Bounds on the charge gap of a hexagonal bipyramid in the Hubbard model

The eight sites have one orbital each, and the 18 bonds are 1–2–…–7, 1–6, 1–7, 1–8, 2–7, 2–8, 3–7, 3–8, 4–7, 4–8, 5–7, 5–8 and 6–8. The Hamiltonian is H = −t Σ hᵢⱼ + U Σ nᵢ↑nᵢ↓, where hᵢⱼ = Σσ (c†ᵢσ cⱼσ + h.c.) hops along a bond. Here t = −1 and U = 8, so energies are in units of |t|.

E(N) is the lowest energy of this finite lattice model with N electrons and any spin. We bound Δ = E(9) + E(7) − 2E(8).

Bounds are rounded outwards (lower ones down, upper ones up). Differences and percentages come from the printed numbers.

The one-electron levels are −2.6056, −2, −1 (twice), 0, 1 (twice) and 4.6056, so eight free electrons close a shell below a gap of 1.0000.

energy | N = 7 | N = 8 | N = 9 | second difference
free electrons | −12.2112 | −13.2112 | −13.2112 | 1.0000
least interaction energy | 0 | 0 | 8 | 8
best determinant found (upper bounds) | −4.942 | −2.913 | 2.219 | 3.103
Lanczos vector (upper bounds) | −5.717 | −3.599 | 1.006 | 2.487

The Lanczos vectors have spins 1/2, 0 and 1/2. To prove Δ > 0, lower bounds on E(7) and E(9) must add up to more than 2×(−3.599) = −7.198. For each N we minimize ⟨H⟩ over moments for which ⟨A†B⟩ is a positive semidefinite matrix and ⟨A†(Σnᵢ − N)⟩ = 0, averaging over the 24 permutations of the sites that preserve H, and verify the dual solution in interval arithmetic. For N = 7 and 9 every multiplet has a member with total Sᶻ = ½, so that is fixed too. Rung 0 draws A and B from 1, cᵢσ, nᵢ, nᵢ↑nᵢ↓, cᵢ↑cᵢ↓ and the spins Sᵢ, and each later rung adds a family, all together with adjoints, spin-rotated images and i ↔ j.

rung | added | most moments | seconds | E(7) ≥ | E(8) ≥ | E(9) ≥ | Δ ≥ | Δ ≤
0 | – | 59 | 0.1 | −12.212 | −12.550 | −5.212 | −10.226 | 20.389
1 | nᵢ↓cᵢ↑ on the 8 sites | 81 | 0.1 | −8.108 | −6.003 | −0.424 | −1.334 | 7.295
2 | Sᶻᵢcⱼ↑ + S⁻ᵢcⱼ↓ on the 18 bonds | 215 | 0.5 | −6.941 | −4.719 | 0.406 | 0.663 | 4.727
3 | Sᶻᵢcₖ↑ + S⁻ᵢcₖ↓ on the 10 pairs i, k two bonds apart | 343 | 1.1 | −6.573 | −4.159 | 0.718 | 1.343 | 3.607
4 | Sᶻᵢ(nⱼ↓ − ½)cⱼ↑ + S⁻ᵢ(nⱼ↑ − ½)cⱼ↓ on the 18 bonds | 575 | 2.7 | −6.389 | −4.006 | 0.838 | 1.647 | 3.301
5 | nᵢcⱼ↑ on the 18 bonds | 880 | 7.3 | −6.319 | −3.995 | 0.873 | 1.752 | 3.279
6 | Sᵢ×Sⱼ on the 18 bonds | 900 | 9.7 | −6.319 | −3.995 | 0.873 | 1.752 | 3.279
7 | c†c and cc on all 28 pairs (the D, Q and G conditions) | 1059 | 18 | −6.302 | −3.980 | 0.893 | 1.789 | 3.249

Rung 2 is the first to prove Δ > 0. By the last, eight electrons are favoured over both 7 and 9 for every chemical potential between −3.599 + 6.302 = 2.703 and 0.893 + 3.599 = 4.492. From rung 3 on, the interaction provably widens the free gap of 1.0000. The last brackets on the three energies are 0.585, 0.381 and 0.113 wide, which makes that on Δ 1.460 wide, or 59% of the trial states' |Δ|.

Rung 7 gives these bounds when it is told less about the sector.

rung 7 with | E(7) ≥ | E(8) ≥ | E(9) ≥ | Δ ≥ | Δ ≤
no condition on Sᶻ | −6.316 | −3.980 | 0.863 | 1.745 | 3.249
only ⟨Σnᵢ⟩ = N | −6.319 | −3.981 | 0.860 | 1.739 | 3.251

These are some of the last rung's uncertified moments, with the symmetry-averaged trial states' in brackets.

moment | N = 7 | N = 8 | N = 9
⟨n₁⟩ | 0.881 (0.859) | 1.002 (1.002) | 1.115 (1.113)
⟨n₇⟩ | 0.858 (0.923) | 0.993 (0.994) | 1.154 (1.161)
Σ⟨nᵢ↑nᵢ↓⟩ | 0.260 (0.231) | 0.462 (0.340) | 1.325 (1.331)

Around other electron numbers, rung 7 gives:

N | E(N) ≥ | E(N) ≤ | Δ ≥ | trial Δ | Δ ≤
4 | −7.630 | −7.603 | – | – | –
5 | −8.083 | −7.860 | 0.390 | 0.654 | 1.100
6 | −7.700 | −7.463 | 0.541 | 1.349 | 1.823
7 | −6.302 | −5.717 | −0.246 | 0.372 | 1.542
8 | −3.980 | −3.599 | 1.789 | 2.487 | 3.249
9 | 0.893 | 1.006 | 1.494 | 2.214 | 2.440
10 | 7.486 | 7.825 | 0.006 | 0.354 | 1.032
11 | 14.763 | 14.998 | −0.175 | 0.205 | 0.675
12 | 22.335 | 22.376 | – | – | –